# What squares of pair operators can't prove: 6 electrons in 5 orbitals of ethynol with its C1–C2–O angle at 80°

Ethynol (C₂H₂O, SMILES C#CO, with its heavy atoms numbered from the left), with its C1–C2–O angle set to 80°. It lies in the xy plane. Bond lengths in Å: C1–C2 1.20. We keep 6 electrons in 5 localized RHF/def2-SVP orbitals, and freeze the other 16. Filled in the mean field: 1 = sp(O), 2 = sp(C2), 3 = πz(C1–C2). Empty: 4 = p(C1), 5 = πz*(C1–C2).

H = Σ h_pq E_pq + ½ Σ (pq|rs) (E_pq E_rs − δ_qr E_ps), where E_pq = a†_p↑ a_q↑ + a†_p↓ a_q↓. It is defined by these rounded integrals, in units of 10 millihartree, with h_pq = h_qp and (pq|rs) = (qp|rs) = (rs|pq). Any others are zero.
h11 = −282, h22 = −232, h33 = −228, h44 = −208, h55 = −208, h12 = 10, h14 = −6, h24 = −4, h35 = 15
(11|11) = 85, (11|22) = 29, (11|33) = 31, (11|44) = 40, (11|55) = 33, (22|22) = 61, (22|33) = 37, (22|44) = 33, (22|55) = 49, (33|33) = 51, (33|44) = 49, (33|55) = 46, (44|44) = 61, (44|55) = 42, (55|55) = 54
(14|14) = 3, (15|15) = 1, (23|23) = 2, (24|24) = 2, (25|25) = 6, (34|34) = 2, (35|35) = 11, (45|45) = 1
(11|12) = 1, (11|14) = 10, (11|24) = 2, (11|35) = −1, (22|24) = −5, (22|35) = −10, (33|14) = −2, (33|24) = 3, (33|35) = 5, (44|12) = −1, (44|14) = −2, (44|24) = 5, (44|35) = 9, (55|12) = −1, (55|14) = −1, (55|24) = −1, (55|35) = −6
(14|35) = −1, (15|25) = −1, (23|25) = −2, (23|45) = 1, (24|35) = 3, (25|34) = 1, (25|45) = −1, (34|45) = 1

Proved bounds are rounded outwards, and gaps and percentages come from the printed numbers. Means, estimates and other approximate numbers below are rounded one at a time, so a list of them can miss its exact total in the last digit, and one that shows as zero may just be small.

A lower bound L on the lowest energy E of 6 electrons is proved by writing H − L as a sum of squares |A|² = A†A, plus terms that vanish for 6 electrons. Suppose that each A is a linear combination of annihilators and products of two annihilators, or is the adjoint of one. These are the D and Q conditions on the two-electron density matrix. How high can L be? It can't exceed the mean of H under any linear rule for taking means that gives 1 the mean 1, those vanishing terms the mean 0, and each such square a nonnegative mean, even if no state has those means. The aim is to build such a rule by hand, with as low an energy as possible, and then to find a square of another type that rules it out.

## How pairs couple

The mean-field determinant Φ = |22200⟩ has the energy −2·282 − 2·232 − 2·228 + 85 + 61 + 51 + 4·29 + 4·31 + 4·37 − 2·2 = −903. Let P_pp = a_p↓ a_p↑ and P_pq = a_q↓ a_p↑ + a_p↓ a_q↑ remove singlet pairs, and let R_pq = (√2 a_q↑ a_p↑, a_q↓ a_p↑ + a_q↑ a_p↓, √2 a_q↓ a_p↓) remove a triplet pair. Write P12 for P_pq with p = 1 and q = 2, and so on. Each of these operators with p ≠ q is √2 times a normalized one.

H moves a normalized pair from the filled orbitals i, j to the empty orbitals a, b with the amplitude (ia|jb) + (ib|ja) for a singlet and (ia|jb) − (ib|ja) for a triplet, except that each doubly occupied orbital brings a factor 1/√2. Where that factor occurs once, we use 0.7, which keeps the numbers rational and just shrinks that excitation by 1%.

| singlet from | to 44 | to 45 | to 55 |
| --- | --- | --- | --- |
| 11 | 3 | 0 | 1 |
| 12 | 0 | 0 | −1.4 |
| 13 | 0 | −1 | 0 |
| 22 | 2 | 0 | 6 |
| 23 | 0 | 4 | 0 |
| 33 | 2 | 0 | 11 |

| triplet from | to 45 |
| --- | --- |
| 12 | 0 |
| 13 | −1 |
| 23 | 2 |

## A density matrix that no state has

In a real state, each excitation with the amplitude t has to be paid for with a probability t² of being excited. But pair operators can't tell whether several excitations share the same probability. Choose some filled orbitals and as many empty ones, and let Ω be Φ with all the electrons of the first moved into the second. Match the pairs in the first set one-to-one with those in the second, singlets with singlets and triplets with triplets, and let χ be the sum of those pair excitations of Φ, each with the sign that lowers the energy. Then take means with
ρ = (|Φ⟩⟨Φ| + t |χ⟩⟨Φ| + t |Φ⟩⟨χ| + t² |Ω⟩⟨Ω|)/(1 + t²).
With two or more orbitals in each set, this isn't a positive operator. But if A removes two electrons, with the vectors of coefficients x on the chosen filled pairs and y on the chosen empty ones, then |AΦ| ≥ |x|, |AΩ| ≥ |y| and |⟨Aχ|AΦ⟩| ≤ |x||y|. So the mean of |A|² is at least (|x| − t|y|)²/(1 + t²) ≥ 0. The same holds if A adds two, with x and y exchanged, and operators that add or remove one electron don't see χ at all. With v = −⟨χ|H|Φ⟩, which is the sum of the sizes of the matched amplitudes with each triplet counted three times, and Δ for the energy of Ω above Φ, the mean of H lies (2tv − t²Δ)/(1 + t²) below that in Φ. The best t makes this √(Δ²/4 + v²) − Δ/2. Of the choices that empty just one orbital, the table has only the main ones.

| emptied | filled | v for the best matching | Δ | lowering |
| --- | --- | --- | --- | --- |
| 2 | 5 | 6 | 73 | 0.49 |
| 3 | 5 | 11 | 89 | 1.34 |
| 12 | 45 | 3 + 6 = 9 | 301 | 0.27 |
| 13 | 45 | 3 + 1 + 11 + 3·1 = 18 | 261 | 1.24 |
| 23 | 45 | 2 + 4 + 11 + 3·2 = 23 | 157 | 3.30 |

The best choice has Ω = |20022⟩ and
χ = (−P44†P22 − 0.5 P45†P23 − P55†P33 − 0.5 R45†·R23) Φ.
The best t is the unrounded lowering divided by v, so take t = 0.14. The mean of H is then −903 − 3.3628/1.0196 ≤ −906.29, and no proof from these squares can give a higher L.

For comparison, diagonalizing gives E ≈ −905.37, and solving the semidefinite program shows that the best such proof gives L ≈ −913.82 (both computed, not proved). So the true correlation energy is about 2.37, these squares allow 10.82, and ρ accounts for 11% of the difference.

## Looking for a square that it makes negative

The flaw in ρ is that one rare event, Ω, supports many excitations at once. An operator that undoes one electron's excitation can see that, because it meets every pair excitation that this electron is part of. So try squares of A + Σ c B, where A is E_ia, or the spin vector S_ia = ½ a_i† σ a_a with σ the Pauli matrices, and each B is an excitation E_bj or S_bj. Here i and j are among the orbitals that Ω empties, and a and b among those that it fills. Leaving out the factor 1/(1 + t²), the mean of |E_ia|² is 2t², from Ω, that of |E_bj|² is 2, from Φ, and that of E_ia†E_bj is t m, where m = ⟨χ|E_ai E_bj|Φ⟩. Different B have no cross terms. The best coefficients are therefore c = −t m/2, and leave (2 − Σ m²/2) t². For spin vectors, with m = ⟨χ|S_ai·S_bj|Φ⟩, each 2 becomes 1.5.

| A | m | lowest mean, divided by t² |
| --- | --- | --- |
| E24 | −2 with E42, −4 with E53 | −8.00 |
| E35 | −4 with E42, −2 with E53 | −8.00 |

The lowest mean is exactly zero for the other choices of A, which are E25, E34, S24, S25, S34 and S35.

So ρ fails the G condition. Take the square |E24 + 0.14 E42 + 0.28 E53|². Its values in Φ, between Φ and χ, and in Ω are 0.196, −1.4 and 2, so its mean is
(0.196 − 2.8 t + 2 t²)/(1 + t²) ≈ −0.15.
A square can't have a negative mean in any state, so no state, pure or mixed, has the one- and two-electron density matrices of ρ.

## What such squares add to the proof

A square can raise L only if it is negative under every rule that reaches L, and it stays useful in a tight proof only if it is nearly zero in the true ground state. These can pull apart, so beside each of the most negative ones, up to five in all, try the same operators with the coefficients that make it smallest in the ground state. The last column is the rise in the best L when that one square is allowed too (computed, not proved).

| operator to square | mean with ρ | mean in the ground state | rise in L |
| --- | --- | --- | --- |
| E24 + 0.14 E42 + 0.28 E53 | −0.154 | 0.119 | 0.00 |
| E24 + 0.02 E42 + 0.07 E53 | −0.039 | 0.001 | 0.00 |
| E35 + 0.28 E42 + 0.14 E53 | −0.154 | 0.095 | 1.28 |
| E35 + 0.07 E42 + 0.12 E53 | −0.066 | 0.004 | 0.00 |

## Result

It is proved that squares of pair operators alone can't give a bound above −906.29 for this Hamiltonian, which is about 9.2 millihartree below the computed E. With all the squares in the last table they would give about −912.54, and with every square of a one-electron operator (the full G condition) about −905.56.

# The same method for 6 electrons in 5 orbitals of ethynol with its C1–C2–O angle at 100°

Ethynol (C₂H₂O, SMILES C#CO, with its heavy atoms numbered from the left), with its C1–C2–O angle set to 100°. It lies in the xy plane. Bond lengths in Å: C1–C2 1.20. We keep 6 electrons in 5 localized RHF/def2-SVP orbitals, and freeze the other 16. Filled in the mean field: 1 = sp(O), 2 = p(C1) + sp(C2), 3 = πz(C1–C2). Empty: 4 = π*(C1–C2), 5 = πz*(C1–C2).

H = Σ h_pq E_pq + ½ Σ (pq|rs) (E_pq E_rs − δ_qr E_ps), where E_pq = a†_p↑ a_q↑ + a†_p↓ a_q↓. It is defined by these rounded integrals, in units of 10 millihartree, with h_pq = h_qp and (pq|rs) = (qp|rs) = (rs|pq). Any others are zero.
h11 = −276, h22 = −232, h33 = −226, h44 = −202, h55 = −204, h12 = 9, h14 = −2, h35 = 16
(11|11) = 89, (11|22) = 29, (11|33) = 28, (11|44) = 28, (11|55) = 33, (22|22) = 55, (22|33) = 39, (22|44) = 41, (22|55) = 48, (33|33) = 50, (33|44) = 47, (33|55) = 46, (44|44) = 56, (44|55) = 43, (55|55) = 53
(15|15) = 1, (23|23) = 2, (24|24) = 9, (25|25) = 4, (34|34) = 2, (35|35) = 11, (45|45) = 2
(11|12) = −1, (11|14) = 1, (11|35) = −3, (22|24) = −9, (22|35) = −8, (33|24) = 4, (33|35) = 4, (44|14) = 1, (44|24) = 7, (44|35) = 6, (55|24) = −3, (55|35) = −5
(23|25) = −2, (23|45) = 1, (24|35) = 7, (25|34) = 1, (25|45) = −1, (34|45) = 1

A lower bound L on the lowest energy E of 6 electrons is proved by writing H − L as a sum of squares |A|² = A†A, plus terms that vanish for 6 electrons. Suppose that each A is a linear combination of annihilators and products of two annihilators, or is the adjoint of one.

## How pairs couple

The mean-field determinant Φ = |22200⟩ has the energy −2·276 − 2·232 − 2·226 + 89 + 55 + 50 + 4·29 + 4·28 + 4·39 − 2·2 = −894.

| singlet from | to 44 | to 45 | to 55 |
| --- | --- | --- | --- |
| 11 | 0 | 0 | 1 |
| 12 | 0 | 0 | 0 |
| 13 | 0 | 0 | 0 |
| 22 | 9 | 0 | 4 |
| 23 | 0 | 8 | 0 |
| 33 | 2 | 0 | 11 |

| triplet from | to 45 |
| --- | --- |
| 12 | 0 |
| 13 | 0 |
| 23 | 6 |

## A density matrix that no state has

Of the choices that empty just one orbital, the table has only the main ones.

| emptied | filled | v for the best matching | Δ | lowering |
| --- | --- | --- | --- | --- |
| 2 | 4 | 9 | 89 | 0.90 |
| 3 | 5 | 11 | 97 | 1.23 |
| 12 | 45 | 1 + 9 = 10 | 303 | 0.33 |
| 13 | 45 | 11 | 280 | 0.43 |
| 23 | 45 | 9 + 8 + 11 + 3·6 = 46 | 138 | 13.93 |

The best choice has Ω = |20022⟩ and
χ = (−P44†P22 − 0.5 P45†P23 − P55†P33 − 0.5 R45†·R23) Φ.
The best t is the unrounded lowering divided by v, so take t = 0.3. The mean of H is then −894 − 15.18/1.09 ≤ −907.92, and no proof from these squares can give a higher L.

For comparison, diagonalizing gives E ≈ −899.43, and solving the semidefinite program shows that the best such proof gives L ≈ −917.85 (both computed, not proved). So the true correlation energy is about 5.43, these squares allow 23.85, and ρ accounts for 46% of the difference.

## Looking for a square that it makes negative

| A | m | lowest mean, divided by t² |
| --- | --- | --- |
| E24 | −2 with E42, −4 with E53 | −8.00 |
| E35 | −4 with E42, −2 with E53 | −8.00 |

The lowest mean is exactly zero for the other choices of A, which are E25, E34, S24, S25, S34 and S35.

So ρ fails the G condition. Take the square |E24 + 0.3 E42 + 0.6 E53|². Its values in Φ, between Φ and χ, and in Ω are 0.9, −3 and 2, so its mean is
(0.9 − 6 t + 2 t²)/(1 + t²) ≈ −0.66.
A square can't have a negative mean in any state, so no state, pure or mixed, has the one- and two-electron density matrices of ρ.

## What such squares add to the proof

The last column is the rise in the best L when that one square is allowed too (computed, not proved).

| operator to square | mean with ρ | mean in the ground state | rise in L |
| --- | --- | --- | --- |
| E24 + 0.3 E42 + 0.6 E53 | −0.661 | 0.541 | 1.71 |
| E24 + 0.13 E42 + 0.16 E53 | −0.252 | 0.091 | 0.00 |
| E35 + 0.6 E42 + 0.3 E53 | −0.661 | 0.497 | 4.25 |
| E35 + 0.16 E42 + 0.1 E53 | −0.232 | 0.031 | 0.32 |

## Result

It is proved that squares of pair operators alone can't give a bound above −907.92 for this Hamiltonian, which is about 85 millihartree below the computed E. With all the squares in the last table they would give about −913.60, and with every square of a one-electron operator (the full G condition) about −899.80.

# The same method for two C–C π bonds and one lone pair of ethynol with its C1–C2–O angle at 160°

Ethynol (C₂H₂O, SMILES C#CO, with its heavy atoms numbered from the left), with its C1–C2–O angle set to 160°. It lies in the xy plane. Bond lengths in Å: C1–C2 1.20. We keep 6 electrons in 5 localized RHF/def2-SVP orbitals, and freeze the other 16. Filled in the mean field: 1 = sp(O), 2 = π(C1–C2), 3 = πz(C1–C2). Empty: 4 = π*(C1–C2), 5 = πz*(C1–C2).

H = Σ h_pq E_pq + ½ Σ (pq|rs) (E_pq E_rs − δ_qr E_ps), where E_pq = a†_p↑ a_q↑ + a†_p↓ a_q↓. It is defined by these rounded integrals, in units of 10 millihartree, with h_pq = h_qp and (pq|rs) = (qp|rs) = (rs|pq). Any others are zero.
h11 = −266, h22 = −229, h33 = −227, h44 = −195, h55 = −197, h12 = 7, h14 = 2, h24 = 12, h35 = 13
(11|11) = 87, (11|22) = 26, (11|33) = 25, (11|44) = 29, (11|55) = 30, (22|22) = 49, (22|33) = 45, (22|44) = 49, (22|55) = 45, (33|33) = 49, (33|44) = 45, (33|55) = 48, (44|44) = 52, (44|55) = 47, (55|55) = 51
(14|14) = 2, (15|15) = 1, (23|23) = 2, (24|24) = 14, (25|25) = 1, (34|34) = 1, (35|35) = 13, (45|45) = 2
(11|12) = −1, (11|14) = −10, (11|24) = −6, (11|35) = −6, (22|14) = 3, (22|24) = −1, (22|35) = −1, (33|12) = 1, (33|14) = 2, (33|24) = 1, (33|35) = 1, (44|14) = 3, (44|24) = −1, (55|14) = 2, (55|24) = −2, (55|35) = −2
(12|24) = 2, (12|35) = 1, (14|24) = 1, (14|35) = 1, (23|45) = 2, (24|35) = 11, (25|34) = 1

A lower bound L on the lowest energy E of 6 electrons is proved by writing H − L as a sum of squares |A|² = A†A, plus terms that vanish for 6 electrons. Suppose that each A is a linear combination of annihilators and products of two annihilators, or is the adjoint of one.

## How pairs couple

The mean-field determinant Φ = |22200⟩ has the energy −2·266 − 2·229 − 2·227 + 87 + 49 + 49 + 4·26 + 4·25 + 4·45 − 2·2 = −879.

| singlet from | to 44 | to 45 | to 55 |
| --- | --- | --- | --- |
| 11 | 2 | 0 | 1 |
| 12 | 1.4 | 0 | 0 |
| 13 | 0 | 1 | 0 |
| 22 | 14 | 0 | 1 |
| 23 | 0 | 12 | 0 |
| 33 | 1 | 0 | 13 |

| triplet from | to 45 |
| --- | --- |
| 12 | 0 |
| 13 | 1 |
| 23 | 10 |

## A density matrix that no state has

Of the choices that empty just one orbital, the table has only the main ones.

| emptied | filled | v for the best matching | Δ | lowering |
| --- | --- | --- | --- | --- |
| 2 | 4 | 14 | 81 | 2.35 |
| 3 | 5 | 13 | 82 | 2.01 |
| 12 | 45 | 1 + 14 = 15 | 321 | 0.70 |
| 13 | 45 | 2 + 1 + 13 + 3·1 = 19 | 319 | 1.13 |
| 23 | 45 | 14 + 12 + 13 + 3·10 = 69 | 167 | 24.82 |

The best choice has Ω = |20022⟩ and
χ = (−P44†P22 − 0.5 P45†P23 − P55†P33 − 0.5 R45†·R23) Φ.
The best t is the unrounded lowering divided by v, so take t = 0.36. The mean of H is then −879 − 28.0368/1.1296 ≤ −903.82, and no proof from these squares can give a higher L.

For comparison, diagonalizing gives E ≈ −885.77, and solving the semidefinite program shows that the best such proof gives L ≈ −904.39 (both computed, not proved). So the true correlation energy is about 6.77, these squares allow 25.39, and ρ accounts for 97% of the difference.

## Looking for a square that it makes negative

| A | m | lowest mean, divided by t² |
| --- | --- | --- |
| E24 | −2 with E42, −4 with E53 | −8.00 |
| E35 | −4 with E42, −2 with E53 | −8.00 |

The lowest mean is exactly zero for the other choices of A, which are E25, E34, S24, S25, S34 and S35.

So ρ fails the G condition. Take the square |E24 + 0.36 E42 + 0.72 E53|². Its values in Φ, between Φ and χ, and in Ω are 1.296, −3.6 and 2, so its mean is
(1.296 − 7.2 t + 2 t²)/(1 + t²) ≈ −0.92.
A square can't have a negative mean in any state, so no state, pure or mixed, has the one- and two-electron density matrices of ρ.

## What such squares add to the proof

The last column is the rise in the best L when that one square is allowed too (computed, not proved).

| operator to square | mean with ρ | mean in the ground state | rise in L |
| --- | --- | --- | --- |
| E24 + 0.36 E42 + 0.72 E53 | −0.918 | 0.780 | 4.46 |
| E24 + 0.13 E42 + 0.14 E53 | −0.229 | 0.004 | 4.79 |
| E35 + 0.72 E42 + 0.36 E53 | −0.918 | 0.789 | 4.45 |
| E35 + 0.15 E42 + 0.12 E53 | −0.241 | 0.003 | 4.54 |

## Result

It is proved that squares of pair operators alone can't give a bound above −903.82 for this Hamiltonian, which is about 181 millihartree below the computed E. With all the squares in the last table they would give about −897.08, and with every square of a one-electron operator (the full G condition) about −885.99.